A band-filling lower bound for the infinite-U Hubbard model on the square lattice of staggered dimers at n = 7/8

Spin-½ electrons move on an infinite two-dimensional lattice with sites A and B in each cell, and the operators c are projected so that no site is doubly occupied. Each cell's bonds, with the far end's cell offset in brackets, are of three types:
  α (dimers): A–B, with t = 1
  β (between dimers): B–A(1,0), B–A(0,1), with t = 0.7
  γ (between dimers): B–A(1,1), with t = 0.7
Each site has four bonds.

  H = −Σ_bonds t T_ij,

with T_ij = Σ_σ (c†_iσ c_jσ + h.c.) and n_i = n_i↑ + n_i↓. There are n = 7/8 electrons per site, or 7/4 per cell, and e is the ground-state energy per site. How well does Pauli's principle for the projected operators bound e?

Bounds are rounded outwards (lower ones down, upper ones up), and a tiny safety margin can shift even round values. Gaps and percentages come from the printed numbers.

All sites are equivalent, so a ground state averaged over lattice symmetries and spin rotations has ⟨n_iσ⟩ = 7/16. The projected operators obey {c_iσ, c†_jσ} = δ_ij (1 − n_i,−σ), so a level ε of the hopping matrix holds at most 9/16 of an electron of each spin. For any μ,
  e ≥ 0.875μ + 2 avg f(ε), with f = min(0, τ) and τ = (9/16)(ε − μ),
where avg is the mean over the levels.

At wave vector k the levels solve ε² − 2.47 − 2.38 cos k₁ − 2.38 cos k₂ − 1.4 cos(k₁ + k₂) − 0.98 cos(k₁ − k₂) = 0. Let w sum the products of t over the walks of j steps from A to each site. By j:
    1: 1 on B; 0.7 on B(−1,−1), B(−1,0), B(0,−1). Σw² = 2.47.
    2: 2.47 on A; 1.19 on A(−1,0), A(0,−1), A(0,1), A(1,0); 0.7 on A(−1,−1), A(1,1); 0.49 on A(−1,1), A(1,−1). Σw² = 13.2255.
    3: 4.626 on B; 4.095 on B(−1,−1), B(−1,0), B(0,−1); 1.68 on B(0,1), B(1,0); 1.323 on B(−2,−1), B(−1,−2), B(−1,1), B(1,−1); 1.176 on B(−2,0), B(0,−2); 0.7 on B(1,1); 0.49 on B(−2,−2); 0.343 on B(−2,1), B(1,−2). Σw² = 88.084417.
    4: 13.2255 on A; 8.7108 on 4 sites; 6.2902 on A(−1,−1), A(1,1); 5.2528 on A(−1,1), A(1,−1); 2.1021 on 4 sites; 1.666 on 4 sites; 1.1662 on 4 sites; 0.49 on A(−2,−2), A(2,2); 0.2401 on A(−2,2), A(2,−2). Σw² ≈ 647.56.
The moment M_j = avg ε^j is (−1)^j w at the start, and M_2j = Σw². So M_2 = 2.47, M_4 = 13.2255, M_6 = 88.084417 and M_8 ≈ 647.56, and odd ones vanish. Numbers marked ≈ are rounded from exact fractions, which the later steps use.

A site's |t| add up to 3.1, so x = ε/3.1 lies in [−1, 1], and any polynomial p(x) ≤ f there gives a bound. It suffices that p ≤ 0 and p ≤ τ, which exact root isolation confirms. The mean of x^j is M_j/3.1^j, shown rounded where it is long.
  μ = 1.1: τ = 0.5625ε − 0.61875, p = −0.704x² + 1.372x − 0.669, and 0.9625 + 2(−0.669 − 0.704 × 247/961) gives e ≥ −0.7374.
  μ = 1.6: τ = 0.5625ε − 0.9, p = −0.355x⁴ − 0.501x³ − 0.163x² + 1.754x − 0.901, and 1.4 + 2(−0.901 − 0.163 × 247/961 − 0.355 × 0.14321) gives e ≥ −0.5875.
  μ = 1.4: τ = 0.5625ε − 0.7875, p = 0.649x⁶ + 0.374x⁵ − 1.033x⁴ − 0.894x³ − 0.092x² + 1.786x − 0.791, and 1.225 + 2(−0.791 − 0.092 × 247/961 − 1.033 × 0.14321 + 0.649 × 0.099250) gives e ≥ −0.5714.
For the last, with each entry rounded from its exact value:
ε | τ | f | p
−3.1 | −2.531 | −2.531 | −2.533
−2.325 | −2.095 | −2.095 | −2.105
−1.55 | −1.659 | −1.659 | −1.661
−0.775 | −1.223 | −1.223 | −1.234
0 | −0.788 | −0.788 | −0.791
0.775 | −0.352 | −0.352 | −0.368
1.55 | 0.084 | 0 | −0.075
2.325 | 0.520 | 0 | −0.003
3.1 | 0.956 | 0 | −0.001

Upper bounds come from trial states. Uncorrelated sites, filled at random, have energy 0. A Fermi sea with one fixed spin direction on each site (a net spin of 0.44 per site) gives e ≤ −0.3172. Separate strips holding 7/8 of the bonds, in matrix-product states of bond dimension 50, give e ≤ −0.2943. A gap is the distance from a lower bound to −0.3172, relative to the energy 0.3172 gained over the uncorrelated sites.

Higher degrees use longer walks:
highest degree allowed | μ | lower bound | gap | seconds
2 | 1.1 | −0.7374 | 132% | 0.1
4 | 1.6 | −0.5875 | 85% | <0.1
6 | 1.4 | −0.5714 | 80% | <0.1
8 | 1.31 | −0.5610 | 77% | 0.1
12 | 1.35 | −0.5486 | 73% | 0.1
16 | 1.37 | −0.5453 | 72% | 0.2
24 | 1.35 | −0.5417 | 71% | 0.4

Without the projection, the degree-24 bound on the free band is −1.2953, a gap of 308%. The table's last row closes 77% of that.

Anderson's bound instead spreads one cell of H − μN over equivalent terms of an operator h on the sites B00 A01 B01 A10 B10 A11, numbered from 1, and takes its lowest level over all particle numbers. Sites are named by position, so B10 is site B of cell (1,0). The best weights, at μ = 3.1, round to
  h = −(T_23 + T_45)/2 − 1.4(T_12 + T_14 + T_36 + T_56)/4 − 0.7 T_16 − 2.8(n_1 + n_6)/2 − 3.4(n_2 + n_3 + n_4 + n_5)/4.
With 0, 1, 2, … electrons the lowest levels are about 0.00, −2.35, −3.94, −5.13, −5.85, −6.200, −6.200. The proved minimum gives e ≥ [−6.2001 + 3.1 × 1.75]/2 ≥ −0.3876.
Below, n varies, and new upper bounds are from mean-field states.
n | no projection | degree 24 | cluster | upper bound
1/8 | −0.3529 | −0.3506 | −0.3876 | −0.3172
1/4 | −0.6379 | −0.6196 | −0.6995 | −0.5130
1/2 | −1.0326 | −0.8905 | −0.9953 | −0.6571
3/4 | −1.2404 | −0.7909 | −0.6725 | −0.5130
7/8 | −1.2953 | −0.5417 | −0.3876 | −0.3172
The cluster beats the degree-24 bound at n = 3/4 and 7/8.

Result: −0.3876 ≤ e ≤ −0.3172, a gap of 22%. The lower bound comes from the cluster, as worked above.